Casimir bounds for Fe₇ as a sulfide-bridged trigonal prism with one end capped

Sites 1…5, 7 are Fe²⁺ (s = 2); site 6 is Fe³⁺ (s = 5/2). H = Σ J Sᵢ·Sⱼ over 12 bonds (model values, cm⁻¹):
J = 200 on 3–6, 5–6, 6–7
J = 150 on 2–3, 3–4
J = 100 on 1–2, 1–3, 1–4, 2–5, 4–7
J = 50 on 2–4, 5–7
Bound E₀, the lowest of its 93,750 energies, by splitting H into solvable pieces.

Bounds are rounded outwards (lower ones down, upper ones up). Gaps, the slack and its shares come from the printed numbers.

If H is a sum of pieces, E₀ is at least the sum of their lowest eigenvalues. S(A) sums the spins on the sites A, so S(A)² = Σ s(s+1) + 2Σ Sᵢ·Sⱼ. Two such spins of sizes a and b, coupled to c (written a ⊗ b → c), have S(A)·S(B) = [c(c+1) − a(a+1) − b(b+1)]/2. Images are under (2 4)(5 7).

Minimizing each bond, E₀ ≥ −5×100×2×(2 + 1) − 2×150×2×(2 + 1) − 2×50×2×(2 + 1) − 3×200×2×(5/2 + 1) = −9600. That would need S₂·S(1,3,4,5) = −4×6 = −24, below its minimum −18.

A star is a site with some of its neighbours. A linear program shares the couplings among stars:
  25 S₂·S(1,3,4,5) ≥ −25×2×(8 + 1) = −450; likewise S₄·S(1,2,3,7)
  75 S₃·S(1,2,4,6) ≥ −75×2×(17/2 + 1) = −1425
  25 S₁·S(2,3,4) ≥ −25×2×(6 + 1) = −350
  50 S₂·S(1,3,5) ≥ −50×2×(6 + 1) = −700; likewise S₄·S(1,3,7)
  25 S₅·S(2,6,7) ≥ −25×2×(13/2 + 1) = −375; likewise S₇·S(4,5,6)
  125 S₆·S(3,5,7) ≥ −125×(5/2)×(6 + 1) = −2187.5
  50 S₆·S(5,7) ≥ −50×(5/2)×(4 + 1) = −625
Pairs in several pieces get their full J: 50 + 2×25 = 100 on 1–2, 2–5; 75 + 25 = 100 on 1–3; 75 + 50 + 25 = 150 on 2–3; 2×25 = 50 on 2–4, 5–7; 125 + 75 = 200 on 3–6; 125 + 50 + 25 = 200 on 5–6 (and pairs equivalent by symmetry). So E₀ ≥ −2×450 − 1425 − 350 − 2×700 − 2×375 − 2187.5 − 625 = −7637.5. No weights do better: ⟨Sᵢ·Sⱼ⟩ = −5 on 1–2, 1–4, 2–3, 3–4, 3–6; −4 on 1–3, 2–4, 2–5, 4–7; −6.25 on 5–6, 6–7; −4.75 on 5–7 obeys all such inequalities at this energy. But it makes S(1,2,3,4)² = 24 + 2×(−4×5 − 2×4) = −32, below its minimum 0.

Adding triangles and tetrahedra:
  50 S(1,2,3,4)² ≥ 0
  50 S₃·S(2,4,6) ≥ −50×2×(13/2 + 1) = −750
  50 S₆·S(3,5,7) ≥ −50×(5/2)×(6 + 1) = −875
  100 S₅·S(2,6) ≥ −100×2×(9/2 + 1) = −1100; likewise S₇·S(4,6)
  25 S(5,6,7)² ≥ 25×(1/2)×(3/2) = 18.75
  −50 S₂·S₄ ≥ −50×2×2 = −200
  100 S₃·S₆ ≥ −100×2×(5/2 + 1) = −700
Pairs in several pieces get their full J: 100 + 50 = 150 on 2–3; 100 − 50 = 50 on 2–4; 100 + 2×50 = 200 on 3–6, 5–6 (and pairs equivalent by symmetry). Subtract the squares' s(s+1) terms, 250×6 + 25×8.75 = 1718.75. So E₀ ≥ −750 − 875 − 2×1100 + 18.75 − 200 − 700 − 1718.75 = −6425. Bicliques such as S(1,2)·S(3,4) gain nothing.

S(A)², S(B)² and S(A)·S(B) commute, so mixed pieces are solvable too, bonded or not:
  16 S(1,5,7)·S(2,3,4) + 2 S(1,5,7)² + 23 S(2,3,4)² is least at 6 ⊗ 2 → 4: 16×(−14) + 2×42 + 23×6 = −2
  −16 S₅·S(1,3,4,7) + 4 S(1,3,4,7)² is least at 2 ⊗ 4 → 6: −16×8 + 4×20 = −48 [2 images]
  76 S₂·S(1,3,5) + 12 S(1,3,5)² is least at 2 ⊗ 6 → 4: 76×(−14) + 12×42 = −560 [2 images]
  200 S₆·S(3,5,7) + 39 S(3,5,7)² is least at 5/2 ⊗ 6 → 7/2: 200×(−17.5) + 39×42 = −1862
  20 S₃·S(2,4) + 2 S(2,4)² is least at 2 ⊗ 4 → 2: 20×(−10) + 2×20 = −160
  −20 S₅·S(1,3) + 5 S(1,3)² is least at 2 ⊗ 4 → 6: −20×8 + 5×20 = −60 [2 images]
  −90 S₃·S₅ ≥ −90×2×2 = −360; likewise S₃·S₇
Pairs in several pieces get their full J: 76 + 16 + 8 = 100 on 1–2, 2–5; 2×24 + 16 + 2×10 + 2×8 = 100 on 1–3; 24 + 8 + 4 − 16 − 20 = 0 on 1–5; 76 + 46 + 20 + 8 = 150 on 2–3; 46 + 4 = 50 on 2–4; 16 − 16 = 0 on 2–7; 78 + 24 + 16 + 8 − 16 − 20 − 90 = 0 on 3–5; 78 + 4 − 2×16 = 50 on 5–7 (and pairs equivalent by symmetry). Subtract the squares' s(s+1) terms, 320×6 = 1920. So E₀ ≥ −2 − 2×48 − 2×560 − 1862 − 160 − 2×60 − 2×360 − 1920 = −6000.

Any state's mean energy bounds E₀ from above. A collinear state with 2, 4, 6 down frustrates 1–3, 2–4, 5–7 and gives −3×1000 − 2×600 − 4×400 + 2×200 + 400 = −5000. In a coupled state Sᵢ acts as gᵢS(A) (projection theorem), with g = 1 at first. Joining A to B adds the energy K times the product S(A)·S(B), where K = Σ J gᵢgⱼ over the bonds between them:
  Align S(2,4) to 4: g = 1/2, inner bonds 50×4 = 200.
  Align S(3,5,7) to 6: g = 1/3, inner bonds 50×4 = 200.
  S(3,5,7) with S₆, 6 ⊗ 5/2 → 7/2: product (15.75 − 42 − 8.75)/2 = −17.5, K = 3×200×(1/3) = 200, energy −3500; g scales by (42 − 17.5)/15.75 = 14/9 and −5/9.
  S₁ with S(3,5,6,7), 2 ⊗ 7/2 → 11/2: product (35.75 − 6 − 15.75)/2 = 7, K = 100×(14/27) = 1400/27, energy 9800/27; g scales by (6 + 7)/35.75 = 4/11 and 7/11.
  S(1,3,5,6,7) with S(2,4), 11/2 ⊗ 4 → 3/2: product (3.75 − 35.75 − 20)/2 = −26, K = 2×100×(4/11)×(1/2) + 2×150×(98/297)×(1/2) + 2×100×(98/297)×(1/2) = 35300/297, energy −917800/297.
So E₀ ≤ 2×200 − 3500 + 9800/27 − 917800/297 = −64100/11, with S = 3/2.

method | certified E₀ | relative gap to −5898.4
12 bonds | ≥ −9600.0 | 63%
+ 49 stars | ≥ −7637.5 | 29%
+ 6 triangles and tetrahedra | ≥ −6425.0 | 8.9%
+ 6 bicliques | ≥ −6425.0 | 8.9%
11 pieces as above | ≥ −6000.0 | 1.7%
SDP, ⟨O†O⟩ ≥ 0 for O linear in the spins (13 moments, <0.1 s) | ≥ −7347.5 | 25%
SDP, O quadratic (140 moments, <0.1 s) | ≥ −5908.9 | 0.18%
collinear | ≤ −5000.0 | 15%
coupled | ≤ −5827.2 | 1.2%
matrix-product state (70 multiplets kept, S = 3/2, 0.6 s) | ≤ −5898.4 | 0

Uncertified ⟨Sᵢ·Sⱼ⟩, averaged over images, in the matrix-product state (coupled state in brackets): −4.48 (−4.73) on 1–2, 3.66 (3.63) on 1–3, −4.52 (−4.29) on 2–3, 3.83 (4.00) on 2–4, −4.65 (−4.29) on 2–5, −5.67 (−5.83) on 3–6, −5.83 (−5.83) on 5–6, 3.83 (4.00) on 5–7. The last split's slack, −5898.4 + 6000 = 101.6, divides among its pieces by how far their means in that state (from unrounded correlations) exceed their minima:
piece | mean | minimum | share with images
16 S(1,5,7)·S(2,3,4) + 2 S(1,5,7)² + 23 S(2,3,4)² | 25.5 | −2 | 27%
20 S₃·S(2,4) + 2 S(2,4)² | −141.5 | −160 | 18%
−90 S₃·S₅ | −351.8 | −360 | 16%
76 S₂·S(1,3,5) + 12 S(1,3,5)² | −552.1 | −560 | 16%
−20 S₅·S(1,3) + 5 S(1,3)² | −54.5 | −60 | 11%
200 S₆·S(3,5,7) + 39 S(3,5,7)² | −1855.1 | −1862 | 7%
−16 S₅·S(1,3,4,7) + 4 S(1,3,4,7)² | −45.2 | −48 | 6%
Rounding makes the shares total 101%.